A Landau-level droplet of seven spin-polarized fermions at L = 61 with V₁, V₃ and V₅ repulsion: bounds from smaller clusters

Seven spin-polarized fermions in the plane are restricted to one Landau level, with orbitals of angular momentum 0, 1, 2, … and total angular momentum L = 61, which leaves 6,430 states. A pair of relative angular momentum m (odd) has the energy V_m = 1 at m = 1, 0.5 at m = 3, 0.25 at m = 5 and 0 beyond. Bound the least interaction energy E.

Bounds are rounded outwards (lower ones down, upper ones up), the certificate's constant down, and the first term of each S(x) up. Gaps come from the printed numbers.

The energy is Σ V_m n_m, where n_m ≥ 0 is the mean number of pairs with that m, so conditions on the n_m bound it from below. The m of the 21 pairs sum to 7/2 times the part of L that isn't in the centre of mass, so Σ m n_m ≤ 7·61/2 = 213.5, a mean m ≤ 61/6. That allows n₇ = 21, so it gives only E ≥ 0.

The guiding-centre structure factor at wave number √x is a mean square. Averaged over directions, that says S(x) = 3.5 exp(x/2) + Σ n_m L_m(x) ≥ 0, with Laguerre's L_m. With the first term rounded up, that optimum has S(0.5) ≈ 4.5 + 21·(−0.518) ≈ −6.4. Imposing it at 19 points up to x = 5 gives 1.90, at n₁ ≈ 1.32, n₃ ≈ 1.18, n₇ ≈ 13.30, n₂₁ ≈ 2.13 and n₂₃ ≈ 3.08 (rounded afterwards). The rounded certificate is V_m ≥ 0.5837 − 0.0331 m + 0.715 L_m(0.4) + 0.0459 L_m(0.5) + 0.00129 L_m(3) for m = 1, 3, …, 61, so E ≥ 21·0.5837 − 0.0331·213.5 − 0.715·4.28 − 0.0459·4.5 − 0.00129·15.69 ≥ 1.90.

Clusters give another bound. Let e_k(M) be the least energy of k particles with angular momentum M. Any k of the seven have the same energy per pair as the whole, and a mean internal M ≤ 61(k − 1)/6, so the lower convex hull of e_k over all M ≤ 61 bounds that energy. Only M near the mean are listed, but the hull also takes in the others, bounded by diagonalization or by the hull for k − 1.
k = 3, mean M ≤ 61/3: for M = 16 to 25, e₃ ≥ 0.1751, 0.1751, 0.0368, 0.0368, 0.0368, 0, 0, 0, 0, 0. The hull rests on M = 18 and 21, so E ≥ (21/3)·[(2/9)·0.0368 + (7/9)·0] ≥ 0.05.
k = 4, mean M ≤ 61/2: for M = 26 to 35, e₄ ≥ 0.5164, 0.5164, 0.5011, 0.5011, 0.258, 0.258, 0.258, 0.258, 0.1046, 0.1046. The hull rests on M = 30 and 34, so E ≥ (21/6)·[(7/8)·0.258 + (1/8)·0.1046] ≥ 0.83.

From above, the best single configuration, in the orbitals 0, 1, 10, 11, 12, 13, 14, has n₁, n₃, …, n₁₅ ≈ 1.79, 2.62, 3.58, 2.93, 2.62, 1.35, 0.69, 0.63 and, from all its unrounded n_m, E ≤ 4.00. Diagonalization gives 1.04, 2.79, 3.16, 3.83, 2.72, 1.42, 0.76, 0.62 and E ≤ 3.23.
bound | largest matrix | E ≥ | gap/3.23 | time
pairs | 1 | 0.00 | 100% | –
pairs and S(x) | 1 | 1.90 | 41% | 0.1 s
k = 3 | 52 | 0.05 | 98% | 10 ms
k = 4 | 378 | 0.83 | 74% | 0.1 s

For L = 58 to 63, the best of these methods, rerun at each L, put E in [2.25, 3.55], [2.13, 3.53], [2.02, 3.40], [1.90, 3.23], [1.78, 3.19], [1.67, 2.97].